Extinction rate of a population with threshold infection, pair annihilation and triplet annihilation

Each site of an infinite chain is empty (0) or holds a particle (1). Strings of adjacent sites change as follows:
1 → 0 at rate 1
100 → 110, 001 → 011 and 101 → 111 at rate 1.5 each
11 → 00 at rate 0.5
111 → 000 at rate 1.5
Bound the gap α above the empty state: the supremum of the rates at which the mean particle number decays exponentially from every finite start.

Bounds are rounded outwards (lower ones down, upper ones up). The percentage width comes from the printed bounds.

Let [w] count the occurrences of a pattern w, with * for any site, and let a prime denote the expected rate of change. Empty sites can be eliminated, as in [10] = [1] − [11]. Then
[1]′ = 2[1] − 4[11] − 1.5[1*1] − 3[111]
[11]′ = 3[1] − 5.5[11] − 4[111] − 3[1111]
[1*1]′ = 3[11] − 2[1*1] − 5.5[111] + 3[1**1] − 3.5[1*11] − 3.5[11*1] − 1.5[1*111] − 1.5[111*1]
[111]′ = 3[11] + 1.5[1*1] − 10[111] − 4[1111] − 3[11111]

Lower bounds. These equations need not close. It is enough to find a combination F, at least a multiple of the particle number, with F′ ≤ −γF in every finite configuration; then α ≥ γ.
- F = [1] has F′ = 2[1] − 4[11] − 1.5[1*1] − 3[111]. On the configurations 1, 11, 101, 111, 1001, 1011, 1101, 1111, −F′/F is −2.00, 0, −1.25, 2.17, −2.00, −0.17, −0.17, 3.25. In general −F′ + 2F = 4[11] + 1.5[101] + 4.5[111] ≥ 0, which does not show decay.
- F = 50[1] − 34[11] = 16[1] + 34[01] has F′ = −2[1] − 13[11] − 75[1*1] − 14[111] + 102[1111]. On the configurations 1, 11, 101, 111, 1001, 1011, 1101, 1111, −F′/F is 0.04, 0.26, 0.79, 1.48, 0.04, 0.81, 0.81, 1.26. In general −F′ − 0.04F = 1.36[11] + 13[011] + 75[101] + 102[0111] ≥ 0, so α ≥ 0.04.
- F = 100[1] − 75[11] − 34[1*1] + 37[111] = 28[1] + 35[01] + 34[001] + 3[010] has F′ = −25[1] + 21.5[11] − 26.5[1*1] − 183[111] − 102[1**1] + 119[1*11] + 119[11*1] + 77[1111] + 51[1*111] + 51[111*1] − 111[11111]. On the configurations 1, 11, 101, 111, 1001, 1011, 1101, 1111, −F′/F is 0.25, 0.23, 0.46, 1.58, 0.76, 0.33, 0.33, 1.33. In general −F′ − 0.22F = 0.49[1] + 2.51[010] + 2.35[111] + 0.02[0011] + 17[0101] + 93[0111] + 102[1001] + 16.98[1010] + 51[00111] + 9[01110] + 51[11100] ≥ 0, so α ≥ 0.22.

Upper bounds. Ending the process once its particles span more than 3 sites only speeds the decay. The shapes 1, 11, 101, 111 then have the generator G = [[−4,3,0,0], [2,−5.5,0,3], [2,0,−6.5,1.5], [1,2,1,−8.5]]. The vector f = (26, 22, 14, 12) has −Gf = (38, 33, 21, 18) ≤ 1.50f, so α ≤ 1.50. Widths 2, 4, 6, 9, 12 with f optimized give 2.19, 1.06, 0.788, 0.677, 0.648 (the last in 4 s).

An F with F′ ≥ −γF likewise gives α ≤ γ. Linear programs over the patterns up to each length, verified in integers, give:
length | α ≥ | α ≤ | seconds
1 | fails (≈ −2.0) | 6.50 | 0.1
2 | 0.0478 | 2.18 | 0.2
3 | 0.238 | 1.59 | 0.2
4 | 0.573 | 1.09 | 0.2
5 | 0.616 | 0.825 | 0.3
6 | 0.630 | 0.745 | 0.7
8 | 0.637 | 0.675 | 12

So 0.637 ≤ α ≤ 0.648, a width of 1.7% of the upper bound. Of the lengths tried, 2 is the first to prove exponential extinction.